Effective mass along ∇x from the ground state's density, in a hexagonal lattice with plane group p6mm

In the infinite continuum, H = −∇² + (∇²√ρ)/√ρ has ground state √ρ, where

ρ = 1 + 0.5 C₁ − 0.15 C₂
C₁ = cos(2x − y) + cos(x − 2y) + cos(x + y)
C₂ = cos 2x + cos 2y + cos(2x − 2y)

The coordinates are the phases of the reciprocal basis vectors, in which ∇² = ∂x² + ∂x∂y + ∂y². For small k along ∇x the lowest band is φ|k|². Bound φ = m/m*, which is also a mean-field condensate's superfluid fraction at this density.

Bounds are rounded outwards (lower ones down, upper ones up). Percentages come from the printed numbers.

For periodic u, the state √ρ exp(iκ(x + u)) has energy κ²J, where J = ⟨ρ|∇(x + u)|²⟩ is a mean over the cell. The best u is exact to order κ², so φ = min J. Subdividing the cell proves 0.04 ≤ ρ ≤ 2.73, so φ ≥ 0.04. By Cauchy–Schwarz, any conserved current also gives a lower bound. A uniform one gives φ ≥ 1/⟨1/ρ⟩ ≥ 0.50. At fixed x, ρ averages to 1 − 0.15 cos 2x, so the best u(x) gives the harmonic mean of that, φ ≤ 0.99.

Any u has a residual r = ∇·ρ∇(x + u), and correcting it would lower J by exactly ⟨r (−∇·ρ∇)⁻¹ r⟩. Replacing ρ there by its extremes puts the minimum between J − R/0.04 and J − R/2.73, where R = ⟨r (−∇²)⁻¹ r⟩. These 16 waves are needed, with −∇²f = tf:

wave | t | mean square
f₁ = sin(2x − y) + sin(x + y) | 3 | 1
f₂ = sin 2x | 4 | 1/2
f₃ = sin 2y + sin(2x − 2y) | 4 | 1
f₄ = sin x | 1 | 1/2
f₅ = sin y + sin(x − y) | 1 | 1
f₆ = sin(3x − y) + sin(2x + y) | 7 | 1
f₇ = sin(3x − 2y) + sin(x + 2y) | 7 | 1
f₈ = sin(2x − 3y) − sin(x − 3y) | 7 | 1
f₉ = sin 3x | 9 | 1/2
f₁₀ = sin 3y + sin(3x − 3y) | 9 | 1
f₁₁ = sin(4x − 2y) + sin(2x + 2y) | 12 | 1
f₁₂ = sin(4x − y) + sin(3x + y) | 13 | 1
f₁₃ = sin(4x − 3y) + sin(x + 3y) | 13 | 1
f₁₄ = sin(3x − 4y) − sin(x − 4y) | 13 | 1
f₁₅ = sin 4x | 16 | 1/2
f₁₆ = sin 4y + sin(4x − 4y) | 16 | 1

∇x·∇C₁ = −1.5 f₁ and ∇x·∇C₂ = −2 f₂ − f₃. So u = 0 has r = −0.75 f₁ + 0.3 f₂ + 0.15 f₃ and R = 0.75²×1/3 + 0.3²×(1/2)/4 + 0.15²×1/4 ≈ 0.2044, giving −4.11 ≤ φ ≤ 0.93, which gains nothing from below. Next vary u in f₁, f₂ and f₃.

−∇·(C₁∇f₁) = (3/4) f₁ + (9/2) f₉ + (9/4) f₁₀ + 3 f₁₁
−∇·(C₂∇f₁) = (3/2) f₆ + (3/2) f₈ + 3 f₁₂ + 3 f₁₃
−∇·(C₁∇f₂) = (1/2) f₅ + 2 f₇ + (7/2) f₁₂
−∇·(C₂∇f₂) = f₃ + 3 f₁₁ + 4 f₁₅
−∇·(C₁∇f₃) = f₄ − (1/2) f₅ + 2 f₆ − 2 f₈ + (7/2) f₁₃ + (7/2) f₁₄
−∇·(C₂∇f₃) = 2 f₂ − f₃ + 3 f₁₁ + 4 f₁₆

With coefficients c₁, c₂ and c₃, J = 1 + 1.5 c₁ − 0.3 c₂ − 0.3 c₃ + 3.375 c₁² + 2 c₂² − 0.3 c₂c₃ + 4.15 c₃². Near its minimum, u = −0.22 f₁ + 0.08 f₂ + 0.04 f₃ has J ≈ 0.82 and
r = −0.0075 f₁ − 0.008 f₂ − 0.004 f₃ − 0.02 f₄ − 0.01 f₅ − 0.0895 f₆ − 0.08 f₇ − 0.0095 f₈ + 0.495 f₉ + 0.2475 f₁₀ + 0.384 f₁₁ − 0.239 f₁₂ − 0.169 f₁₃ − 0.07 f₁₄ + 0.048 f₁₅ + 0.024 f₁₆.
Then R ≈ 0.0422 (its largest parts being 32% from f₉, 29% from f₁₁ and 16% from f₁₀), so −0.3 ≤ φ ≤ 0.9. The best u has the symmetry of ∇x·∇ρ, and all such waves up to a cutoff give:

symmetrized waves in u | J ≤ | φ ≥ | φ ≤ | width/(1 − φ) | time
5 with t ≤ 4 | 0.9 | −0.3 | 0.9 | 489% | 0.9 ms
11 with t ≤ 12 | 0.79 | 0.39 | 0.79 | 163% | 0.9 ms
25 with t ≤ 27 | 0.77 | 0.64 | 0.77 | 53% | 5 ms
57 with t ≤ 61 | 0.759 | 0.721 | 0.758 | 15% | 2 ms
127 with t ≤ 133 | 0.7553 | 0.7487 | 0.7552 | 2.6% | 3 ms
281 with t ≤ 304 | 0.75469 | 0.75393 | 0.75468 | 0.31% | 10 ms
458 with t ≤ 499 | 0.75462 | 0.75450 | 0.75462 | 0.049% | 25 ms

So 1.32517 ≤ m*/m ≤ 1.32539. Second order in ρ − 1 gives 1 − 0.2044, which is provably too high, by about 17% of 1 − φ.

Changing the modulation gives:

ρ | second order | certified φ
1 + 0.25 C₁ − 0.075 C₂ | 0.949 | [0.948, 0.949]
1 − 0.25 C₁ + 0.075 C₂ | 0.949 | [0.940, 0.941]
1 − 0.15 C₂ | 0.983 | [0.982, 0.983]
1 + 0.5 C₁ | 0.813 | [0.801, 0.802]